Three lower bounds compared for a sech-type well on the line

(a) A particle on the line has H = −d²/dx² + V with V = −8 sech⁴x (ħ²/2m = 1). E₀ is its lowest energy. Bound E₀ by a solvable potential, by a factorization and by Temple's inequality.
(b) As in (a), with V = −12 sech⁴x.

Bounds are rounded outwards (lower ones down, upper ones up), and energy variances are rounded up. Gaps, percentages and ratios of misses come from the rounded numbers as printed.

(a) The ground state has no node, so work among even states. Put y = sech²x ∈ (0, 1], so that y′ = −2y tanh x, tanh²x = 1 − y and V = −8y².

The Pöschl–Teller potential V₀ = −70y/9 has levels eₙ = −(7/3 − 2n)² for n < 7/6, and a continuum from 0. Since
  V − V₀ + 2/9 = 2/9 + 70y/9 − 8y² = (1 − y)(2/9 + 8y) ≥ 0
min–max gives E₀ ≥ −49/9 − 2/9 = −17/3.

For real W(x), integrating ‖ψ′ + Wψ‖² by parts gives H = A†A + U, with A = d/dx + W and U = V + W′ − W². As A†A ≥ 0, E₀ ≥ inf U, and a number lies under U if the difference can be written with no negative term. With W = ay tanh x, U = −2ay + (−a² + 3a − 8)y² + a²y³, and inf U is largest near a = 2.89. For W = 3y tanh x,
  W′ = 9y² − 6y and W² = 9y² − 9y³
  U = −6y − 8y² + 9y³
  U + 43/8 = 43/8 − 6y − 8y² + 9y³ = 9y(y − 5/6)² + 7(y − 7/8)² + 1/64 ≥ 0
so E₀ ≥ −43/8 = −5.375.

Let E₁ be the bottom of the rest of the spectrum in this sector. The Pöschl–Teller potential V₀ = −35y/4 has levels eₙ = −(5/2 − 2n)² for n < 5/4, and a continuum from 0. Since
  V − V₀ = 35y/4 − 8y² = y(35/4 − 8y) ≥ 0
min–max gives E₁ ≥ −1/4. If E₁ ≥ ρ, then (H − E₀)(H − ρ) ≥ 0, so a state of mean energy η < ρ and variance σ² gives Temple's bounds η − σ²/(ρ − η) ≤ E₀ ≤ η.

For ψ = (1 + 5y/4)φ with φ = sech²x, (H + 5)ψ = (1 − 31y/4 + 17y² − 10y³)φ. Averaging over the normalized φ², ⟨yⁿ⁺¹⟩/⟨yⁿ⟩ = 2(n + 2)/(2n + 5), so ⟨y⟩ = 4/5, ⟨y²⟩ = 24/35, ⟨y³⟩ = 64/105, ⟨y⁴⟩ = 128/231, ⟨y⁵⟩ = 512/1001 and ⟨y⁶⟩ = 1024/2145. Then
  ‖ψ‖² = ⟨1 + 5y/2 + 25y²/16⟩ = 1 + 2 + 15/14 = 57/14
  (ψ, (H + 5)ψ) = ⟨1 − 13y/2 + 117y²/16 + 45y³/4 − 25y⁴/2⟩ = 1 − 26/5 + 351/70 + 48/7 − 1600/231 = 1721/2310
  ‖(H + 5)ψ‖² = ⟨1 − 31y/2 + 1505y²/16 − 567y³/2 + 444y⁴ − 340y⁵ + 100y⁶⟩ = 1 − 62/5 + 129/2 − 864/5 + 18944/77 − 174080/1001 + 20480/429 = 4769/30030
so η = −5 + (1721/2310)/(57/14) = −45304/9405 and σ² = (4769/30030)/(57/14) − (1721/9405)² < 0.00553. Thus E₀ ≥ −45304/9405 − 0.00553/(−1/4 + 45304/9405) > −4.81823.

So −4.81823 ≤ E₀ ≤ −4.81701, a gap of 0.038% of the zero-point energy (3.18). Numerically (uncertified) E₀ ≈ −4.817245. On the same scale the lower bounds −5.66667, −5.37500 and −4.81823 miss it by 27%, 18% and 0.031%, and the upper by 0.0074%. Here Temple's inequality comes 0.557755/0.000985 ≈ 566 times closer than the factorization.

(b) Put y = sech²x ∈ (0, 1], so that y′ = −2y tanh x, tanh²x = 1 − y and V = −12y².

The Pöschl–Teller potential V₀ = −12y has levels eₙ = −(3 − 2n)² for n < 3/2, and a continuum from 0. Since
  V − V₀ = 12y − 12y² = 12y(1 − y) ≥ 0
min–max gives E₀ ≥ −9.

With W = (a + by) tanh x, U = −a² + (a² − 2ab + a − 2b)y + (2ab − b² + 3b − 12)y² + b²y³, and inf U is largest near a = 2.82 and b = 1.24. For W = (45/16 + 5y/4) tanh x,
  W′ = 5y/16 + 15y²/4 and W² = 2025/256 − 225y/256 − 175y²/32 − 25y³/16
  U = −2025/256 + 305y/256 − 89y²/32 + 25y³/16
  U + 1591/200 = 287/6400 + 305y/256 − 89y²/32 + 25y³/16 = (y − 9/10)²(1/32 + 25y/16) + (5/256 − 23y/1280) ≥ 0
so E₀ ≥ −1591/200 = −7.955.

With the same comparison to V₀ = −12y, min–max gives E₁ ≥ −1.

For ψ = (1 + y)φ with φ = sech³x, (H + 8)ψ = (−1 − 5y + 18y² − 12y³)φ. Averaging over the normalized φ², ⟨yⁿ⁺¹⟩/⟨yⁿ⟩ = 2(n + 3)/(2n + 7), so ⟨y⟩ = 6/7, ⟨y²⟩ = 16/21, ⟨y³⟩ = 160/231, ⟨y⁴⟩ = 640/1001, ⟨y⁵⟩ = 256/429 and ⟨y⁶⟩ = 4096/7293. Then
  ‖ψ‖² = ⟨1 + 2y + y²⟩ = 1 + 12/7 + 16/21 = 73/21
  (ψ, (H + 8)ψ) = ⟨−1 − 6y + 13y² + 6y³ − 12y⁴⟩ = −1 − 36/7 + 208/21 + 320/77 − 7680/1001 = 67/273
  ‖(H + 8)ψ‖² = ⟨1 + 10y − 11y² − 156y³ + 444y⁴ − 432y⁵ + 144y⁶⟩ = 1 + 60/7 − 176/21 − 8320/77 + 284160/1001 − 36864/143 + 196608/2431 = 5095/51051
so η = −8 + (67/273)/(73/21) = −7525/949 and σ² = (5095/51051)/(73/21) − (67/949)² < 0.0238. Thus E₀ ≥ −7525/949 − 0.0238/(−1 + 7525/949) > −7.9329.

So −7.9329 ≤ E₀ ≤ −7.9293, a gap of 0.088% of the zero-point energy (4.07). Numerically (uncertified) E₀ ≈ −7.93105. On the same scale the lower bounds −9.0000, −7.9550 and −7.9329 miss it by 26%, 0.59% and 0.045%, and the upper by 0.043%. Here Temple's inequality comes 0.02395/0.00185 ≈ 13 times closer than the factorization.